Temple and Schur bounds for Fe₃ as a sulfide-bridged triangle

Sites 1, 2 are Fe³⁺ (s = 5/2); site 3 is Fe²⁺ (s = 2). H = Σ J Sᵢ·Sⱼ over 3 bonds (model values, cm⁻¹):
J = 250 on 1–2
J = 200 on 2–3
J = 120 on 1–3
Bound E(S), the lowest energy of total spin S, and find the ground state's spin.

Bounds are rounded outwards (lower ones down, upper ones up), and the squared elements w and the terms of Schur's sum are rounded up. Errors and differences come from the printed numbers.

With S(…) summing spins, H is H₀ = 120 S₁·S₃ + 250 S(1,3)·S₂ plus V = −50 S₂·S₃. If S(1,3) has spin a, H₀ has Kambe's levels ε = −65 a(a+1) + 125 S(S+1) − 1978.75. Also −50 S₂·S₃ ≥ −50×(5/2)×2 = −250.

By Weyl, a sector's nth level is at least its nth ε − 250; ρ is this bound for n = 2. Its first Kambe state has ⟨H⟩ = η ≥ E, where each bond of V adds J × projection factors × the dot product of the groups it joins. V's squared elements w to other states follow from 6j symbols, and only nonzero ones are listed. Temple gives E ≥ η − Σw/(ρ − η) if η < ρ. The Schur complement gives E ≥ L if L < ρ and Σ w/(ε − 250 − L) ≤ η − L.

S = 2, 5 multiplets: a = 9/2 at ε = −2837.5, 7/2 at −2252.5, 5/2 at −1797.5, 3/2 at −1472.5, …
  η = −2837.5 − 50×(4/9)×(−55/4) = −45575/18, between −2531.9445 and −2531.9444, and ρ = −2502.5.
  To a = 7/2 at −2252.5: w = 50²×125/81 < 3858.1
  Temple: E ≥ −2531.9445 − 3858.1/29.4444 ≥ −2662.98.
  Schur: L = −2581.06 works, as 3858.1/78.56 ≤ 49.1103 ≤ 49.1155.

S = 1, 3 multiplets: a = 7/2 at ε = −2752.5, 5/2 at −2297.5, 3/2 at −1972.5.
  η = −2752.5 − 50×(26/63)×(−45/4) = −35285/14, between −2520.358 and −2520.357, and ρ = −2547.5.
  To a = 5/2 at −2297.5: w = 50²×90/49 < 4592
  Temple fails, as η ≥ ρ.
  Schur: L = −2603.04 works, as 4592/55.54 ≤ 82.68 ≤ 82.682.

S = 0, 1 multiplet: a = 5/2 at ε = −2547.5.
  η = −2547.5 − 50×(12/35)×(−35/4) = −2397.5, which is E.

Diagonalization certifies −2540.2674 ≤ E(2) ≤ −2540.2673. Errors from that upper end, relative to η − E ≈ −2531.9444 + 2540.2673 = 8.3229, with Schur and Ritz keeping the lowest Kambe states exactly:
  Weyl: ≥ −3087.5 (6575%)
  Temple: ≥ −2662.98 (1474%)
  1 state: ≥ −2581.06 (490%), ≤ −2531.9444 (100%)
  2 states: ≥ −2540.45 (2.2%), ≤ −2540.00 (3.2%)
  3 states: ≥ −2540.2695 (0.026%), ≤ −2540.2609 (0.077%)

For other spins Weyl gives E(3) ≥ −2337.5 from a = 9/2, E(4) ≥ −1337.5 from a = 9/2, E(5) ≥ −87.5 from a = 9/2, and no less for the rest. That leaves S = 1 and 2 open. With every sector diagonalized, E(2) ≤ −2540.2673 and any other spin has E ≥ −2533.308, so 2 is lowest, by at least 6.9593 cm⁻¹.